Sturmian bounds for H₆⁵⁺ as a piece of the simple cubic lattice

Nuclei 1–6, each of charge 1, are fixed at (0,0,0), (0,1,0), (1,1,0), (1,1,1), (1,2,1) and (2,1,1), in units of 1.5. An electron in ℝ³, at distances r₁, …, r₆ from them, has H = −½Δ − 1/r₁ − … − 1/r₆ in atomic units. We enclose its ground energy E.

Bounds are rounded outwards (lower ones down, upper ones up), and the ratios Mv/v up for E's lower bound and down for its upper one. Gaps and percentages of −E come from the printed bounds.

The point group is C₁, and no two sites are equivalent. The table gives the distances Rᵢⱼ, the potential of the other charges Zⱼ, and ⟨H⟩ (rounded up) in each nucleus's own 1s orbital. Distances, overlaps and matrices are shown rounded, but used unrounded.
site | to 1 | to 2 | to 3 | to 4 | to 5 | to 6 | Σ Zⱼ/Rᵢⱼ | 1s energy
1 | 0 | 1.5 | 2.12 | 2.60 | 3.67 | 3.67 | 2.07 | −2.45
2 | 1.5 | 0 | 1.5 | 2.12 | 2.60 | 3.35 | 2.49 | −2.79
3 | 2.12 | 1.5 | 0 | 1.5 | 2.12 | 2.12 | 2.75 | −3.01
4 | 2.60 | 2.12 | 1.5 | 0 | 1.5 | 1.5 | 2.86 | −3.07
5 | 3.67 | 2.60 | 2.12 | 1.5 | 0 | 2.12 | 2.27 | −2.63
6 | 3.67 | 3.35 | 2.12 | 1.5 | 2.12 | 0 | 2.18 | −2.55
Site 4 gives E ≤ −3.07, and merging all 6 units of charge gives E ≥ −18.

In the inner product of −½Δ + k²/2, k/rᵢ = Σₙ Pᵢₙ/n, where Pᵢₙ projects on the n² Sturmians of shell n about site i (hydrogen orbitals, all with exponent k). So H ≥ −k²/2 exactly when K = Σ ZᵢPᵢₙ/n is at most k (Birman–Schwinger). Past shell N, replacing 1/n by 1/(N+1) raises K and gives a lower bound on E, while replacing it by 0 gives an upper bound. As Σₙ Pᵢₙ = 1, either leaves a finite matrix.

For N = 1, K ≤ 3 + ½Σ ZᵢPᵢ₁, and that sum's nonzero eigenvalues are those of Mᵢⱼ = S(Rᵢⱼ)Zⱼ, with the overlap S(R) = (1+kR)e^(−kR). For a positive v, the top one lies between the least and greatest (Mv)ᵢ/vᵢ (Collatz–Wielandt). At k = 3.6, S(1.5) = 0.029, S(2.12) = 0.0042, S(2.60) = 0.00090 and the rest are under 0.0005. Here are M and a v:
M | 1 | 2 | 3 | 4 | 5 | 6 | v | Mv/v
1 | 1 | 0.029 | 0.004 | 0.001 | <0.001 | <0.001 | 1 | 1.035
2 | 0.029 | 1 | 0.029 | 0.004 | 0.001 | <0.001 | 1 | 1.063
3 | 0.004 | 0.029 | 1 | 0.029 | 0.004 | 0.004 | 1 | 1.071
4 | 0.001 | 0.004 | 0.029 | 1 | 0.029 | 0.029 | 1 | 1.092
5 | <0.001 | 0.001 | 0.004 | 0.029 | 1 | 0.004 | 1 | 1.039
6 | <0.001 | <0.001 | 0.004 | 0.029 | 0.004 | 1 | 1 | 1.038
So K ≤ 3 + 1.092/2 ≤ 3.6, and E ≥ −6.48.
For the upper bound, K ≥ Σ ZᵢPᵢ₁. At k = 1.7, S(1.5) = 0.277, S(2.12) = 0.125, S(2.60) = 0.065, S(3.35) = 0.022 and S(3.67) = 0.014. Here are M and a v:
M | 1 | 2 | 3 | 4 | 5 | 6 | v | Mv/v
1 | 1 | 0.277 | 0.125 | 0.065 | 0.014 | 0.014 | 3 | 1.715
2 | 0.277 | 1 | 0.277 | 0.125 | 0.065 | 0.022 | 4 | 1.776
3 | 0.125 | 0.277 | 1 | 0.277 | 0.125 | 0.125 | 5 | 1.724
4 | 0.065 | 0.125 | 0.277 | 1 | 0.277 | 0.277 | 5 | 1.749
5 | 0.014 | 0.065 | 0.125 | 0.277 | 1 | 0.125 | 3 | 1.896
6 | 0.014 | 0.022 | 0.125 | 0.277 | 0.125 | 1 | 3 | 1.839
So K reaches 1.715 ≥ 1.7, and E ≤ −1.445.

More shells, with k tuned, give these bounds in interval arithmetic.
N | functions | tail 6/(N+1) | lower | upper | gap/(−E) | time
1 | 6 | 3 | −6.25 | −1.50 | 137% | 30 ms
2 | 30 | 2 | −4.07 | −2.33 | 50% | 20 ms
3 | 84 | 3/2 | −3.62 | −2.96 | 19% | 30 ms
4 | 180 | 6/5 | −3.53 | −3.31 | 6.3% | 50 ms
6 | 546 | 6/7 | −3.496 | −3.460 | 1.0% | 0.3 s
8 | 1224 | 2/3 | −3.489 | −3.474 | 0.43% | 1.4 s
9 | 1710 | 3/5 | −3.4872 | −3.4773 | 0.28% | 2.6 s
From N = 6 to 9 the gap falls like N^−3.2. The upper bound passes site 4's −3.07 by N = 4. An uncertified Ritz calculation in 294 Gaussians gives −3.4836.

A cut only misprices the weight beyond it. Here, uncertified, are the N = 9 trial state's weights ⟨Pᵢₙ⟩ in percent, the Gaussians' ⟨1/rᵢ⟩ = −∂E/∂Zᵢ, and the same derivative of the N = 2 lower bound.
site | n=1 | 2 | 3 | 4 | 5 | 6 | n>6 | ⟨1/rᵢ⟩ | at N=2
1 | 2.4 | 9.3 | 23.5 | 31.2 | 21.1 | 7.6 | 4.9 | 0.468 | 0.842
2 | 10.9 | 23.5 | 31.7 | 22.6 | 7.6 | 1.6 | 2.1 | 0.669 | 1.02
3 | 29.3 | 38.4 | 24.2 | 5.9 | 1.0 | 0.4 | 0.8 | 0.956 | 1.25
4 | 34.5 | 37.9 | 19.8 | 5.4 | 1.1 | 0.5 | 0.8 | 1.01 | 1.38
5 | 7.9 | 22.4 | 36.2 | 24.1 | 5.7 | 1.6 | 2.1 | 0.634 | 0.967
6 | 5.6 | 18.3 | 33.8 | 27.4 | 9.3 | 2.6 | 3.0 | 0.580 | 0.941
So ⟨−½Δ⟩ ≈ −3.484 + 0.468 + 0.669 + 0.956 + 1.01 + 0.634 + 0.580 ≈ 0.83. Cutting only some sites from 6 shells to 2 drops the lower bound from −3.496 to −3.647 for {1} (4.3% of −E), −3.591 for {6} (2.7%), −3.572 for {2} (2.2%), −3.568 for {5} (2.1%), −3.516 for {3} (0.58%) and −3.516 for {4} (0.58%).

Changing the charge of {6}, at N = 6:
charge | E
0.25 | [−3.104, −3.076]
0.5 | [−3.227, −3.196]
0.75 | [−3.356, −3.324]
1 | [−3.496, −3.460]
1.25 | [−3.652, −3.610]
1.5 | [−3.841, −3.777]
E is concave in it, with slope −⟨1/r₆⟩. So the chords from 1 to 0.25 and 1.5 prove 0.47 ≤ ⟨1/r₆⟩ ≤ 0.762.